An acceptor in a spherical valence band in an exchange field

The Luttinger parameters are γ₁ = 1 and γ₂ = γ₃ = 0.1. With spin-3/2 matrices J, in effective atomic units, H = 0.625p² − 0.1(p·J)² − J_z − 1/r. Enclose E, the lowest level with F_z = L_z + J_z = 3/2 and odd parity, in the 3D continuum.

Bounds are rounded outwards (lower ones down, upper ones up). Gaps and percentages come from the printed numbers.

The bands' inverse masses are 0.8 and 1.2. At p = 0 the states J_z = 3/2, 1/2, −1/2, −3/2 have energies −1.5, −0.5, 0.5 and 1.5, so the lowest edge is E₀ = −1.5. The kinetic energy is ½p·Gp for a 12×12 matrix G, whose symmetric choice has eigenvalues 0.6 (×4), 1.1 (×6) and 1.5 (×2). The momenta commute, so 0.2iε_abc J_c can be added to G_ab for free, which makes them 0.8 (×10) and 2 (×2).

The kinetic energy is at least 0.4p², and the sector's lowest Coulomb level has n = 2, so E ≥ −1/(2·0.8·2²) − 1.5 ≥ −1.6563. From above, the trial function r e^(−λr) with nℓ, m, spin = 2p, 0, 3/2 has ⟨H⟩ = 0.46λ² − 0.5λ − 1.5, and λ = 0.54 gives E ≤ −1.6358.

To prove E ≥ ε, show that H − ε has no negative eigenvalue. For a share t of the kinetic energy, write H − ε = [t(p² + λ²)/2 − 1/r] + W. The bracket is diagonal in the Sturmians, which are Coulomb functions with the common exponent λ and ⟨1/r⟩ = 1. Its entries are tλn − 1, with n = radial nodes + ℓ + 1, so only the first few are negative. W is a sum of squares ‖Xψ‖². Projecting each Xψ on a few Sturmians can only lower it, and leaves a finite matrix (Bazley–Fox).

Now every square is projected on n ≤ N + 1 and ℓ ≤ max ℓ + 1. The upper bound is Rayleigh–Ritz's on n ≤ N, with its own λ, and both are checked in interval arithmetic.
N | max ℓ | functions | λ | t | lower | upper | gap/binding | seconds, given λ
2 | 1 | 2 | 0.6 | 0.78 | −1.6421 | −1.6360 | 0.044 | 0.1
3 | 2 | 4 | 0.6 | 0.77 | −1.6391 | −1.6362 | 0.021 | 0.1
4 | 3 | 10 | 0.8 | 0.43 | −1.63819 | −1.63756 | 0.0046 | 0.09
6 | 5 | 26 | 1 | 0.27 | −1.637871 | −1.637817 | 3.9e-4 | 0.1
8 | 6 | 46 | 1 | 0.27 | −1.637841 | −1.6378269 | 1.0e-4 | 0.1
11 | 7 | 92 | 1.2 | 0.19 | −1.6378312 | −1.63782913 | 1.5e-5 | 0.1
15 | 8 | 148 | 1.5 | 0.12 | −1.63782953 | −1.637829265 | 1.9e-6 | 0.5
21 | 9 | 280 | 1.5 | 0.12 | −1.637829312 | −1.637829276 | 2.6e-7 | 0.3
The binding energy obeys 0.137829276 ≤ E₀ − E ≤ 0.137829312, and relative gaps use its lower end. The earlier lower bound falls short of the best upper one by 13% (heaviest mass).

At N = 11 and ε = −1.6378312, W = ½p·(G − 0.19)p + diag(0.0010312, 1.0010312, 2.0010312, 3.0010312).

Keeping only the lowest angular momenta, at N = 11 and the same λ, with t searched afresh:
max ℓ | its weight in ψ at N = 21 (uncertified) | lower | upper
1 | 0.9940 | −1.6432 | −1.6362
3 | 0.0059 | −1.637846 | −1.6378225
5 | 1.7e-5 | −1.6378312 | −1.63782911

The best Ritz function's moments (uncertified), with the first trial's in brackets, are ⟨1/r⟩ ≈ 0.277 (0.270), ⟨r⟩ ≈ 4.52 (4.63), ⟨p²⟩ ≈ 0.310 (0.292), ⟨J_z⟩ ≈ 1.50 (1.50) and ⟨J_z²⟩ ≈ 2.25 (2.25).

Varying the coefficient of −J_z:
coefficient of −J_z | E₀ | binding at least | at most
0 | 0 | 0.15119 | 0.15121
0.5 | −0.75 | 0.13843 | 0.13844
1 | −1.5 | 0.13782 | 0.13783
2 | −3 | 0.13744 | 0.13745
4 | −6 | 0.13722 | 0.13723

The sector's lowest level of H + gJ_z is concave in g, and its slope is the mean ⟨J_z⟩. So the chords between lower bounds at ±g and E ≤ −1.637829276 enclose that mean.
g | lower at g | lower at −g | mean ≥ | ≤
0.3 | −1.188107140 | −2.087663020 | 1.49907 | 1.49945
0.03 | −1.592850611 | −1.682809054 | 1.499288 | 1.499326
0.003 | −1.633331394 | −1.642327241 | 1.499294 | 1.499322